Five s and d bosons between the U(5) and SU(3) limits: the lowest L = 2 level

In the interacting boson model of a nucleus, five bosons occupy one s and five d states. With n_d the number of d bosons, d̃_m = (−1)^m d_(−m) and T_k = [d† × d̃] coupled to rank k,
H = 25 n_d − Q·Q + 5 T₄·T₄, Q = d†s + s†d̃ − (√7/2) T₂,
in units of the quadrupole strength. Bound E, the lowest energy with angular momentum L = 2.

After allowing for any numerical error, bounds are rounded outwards (lower ones down, upper ones up), and gaps come from the printed numbers. In the pair matrices, diagonal elements are rounded down, and the others away from zero.

Q is a generator of SU(3), and Q·Q = C/2 − 3L(L + 1)/8, with the Casimir C = λ² + μ² + λμ + 3λ + 3μ. Also T₄·T₄ = 18n_d(n_d + 5)/35 − [3τ(τ + 3) + L(L + 1)]/14, with τ the d bosons' seniority. So at L = 2, H = f − 0.5 C, with f = (265/7) n_d + (18/7) n_d² − (15/14) τ(τ + 3) + 3/28, and E is at least the sum of the parts' minima. This L allows τ = 1, 2, 4, 5 with n_d = τ, τ + 2, …, and f is least at n_d = 1, τ = 1. With C ≤ 10·13 (at λ = 10, μ = 0), E ≥ 36.25 − 65 ≥ −28.75.

H is also a sum over 10 pairs, once one-body terms are shared among 4 partners. On the pair states (s², d²) of spin 0, (sd, d²) of spin 2 and d² of spin 4, the pair Hamiltonian, rounded so that its lowest eigenvalues can only fall, is [−2.5, −4.4722; −4.4722, 30.125], [4.5625, 3.7417; 3.7417, 21.5178] and 14.7678, with lowest eigenvalues ≥ −3.102, 3.7734 and 14.7678. So E ≥ 10·(−3.102) ≥ −31.02. Fixing ⟨L·L⟩ = 6 gives −19.57.

Squares of one-body operators can't be negative, so they can be subtracted from H first, as can any multiple of L·L − 6, which vanishes in this sector. The best choice, rounded, is O₁†·O₁ + 1.45 (L·L − 6), with O₁ = −0.2 d†s + 1.8 s†d̃. The pair matrices become [−1.73, −2.8622; −2.8622, 42.425], [−0.8825, 3.7417; 3.7417, 25.1178] and −1.9322, with lowest eigenvalues ≥ −1.9148, −1.4103 and −1.9322. So E ≥ 10·(−1.9322) ≥ −19.33. Unrounded, the bound is −19.16. Reoptimized, it falls to −19.57 without the squares of rank 2, while any other one kind can be left out to these digits.

The lowest L = 2 states of the three symmetry limits, and diagonalization (25 states), give upper bounds. The relaxations' moments are uncertified.
source | bound on E | ⟨n_d⟩ | ⟨n_d²⟩ | ⟨Q·Q⟩ | ⟨T₄·T₄⟩
U(5) vibrator | ≤ 3.26 | 1.00 | 1.00 | 30.75 | 1.80
O(6) γ-soft rotor | ≤ 35.31 | 2.00 | 5.20 | 47.35 | 6.53
SU(3) rotor | ≤ 70.62 | 3.07 | 10.69 | 62.75 | 11.30
diagonalization | ≤ −0.37 | 1.09 | 1.32 | 38.38 | 2.15
with squares (30 ms) | ≥ −19.16 | 0.31 | 1.54 | 30.39 | 0.71
pairs and L·L (20 ms) | ≥ −19.57 | 0.35 | 1.74 | 32.95 | 0.94
So −19.16 ≤ E ≤ −0.37, with the lower bound from the unrounded squares, which aren't printed. Relative to the quadrupole energy 38.38, the gaps are 74% for the separate Casimirs, 50% for pairs with ⟨L·L⟩ fixed and 49% with squares. Those last two fix only the mean of L·L, and mixing 3/55 of the true L = 10 level into the L = 0 one meets that at the energy (3/55)·147.68 + (52/55)·(−27.68) ≈ −18.11, which no positivity condition could exclude.

Two lower bounds and the upper bound, for even L up to 8:
L | Casimirs | with squares | E ≤
0 | −65.00 | −27.71 | −27.68
2 | −28.75 | −19.16 | −0.37
4 | 10.64 | 2.95 | 30.47
6 | 53.17 | 38.32 | 65.34
8 | 98.85 | 86.57 | 104.40
E(2) − E(0) lies between 8.52 and 27.34, and the ratio [E(4) − E(0)]/[E(2) − E(0)] between 1.40 and 6.83.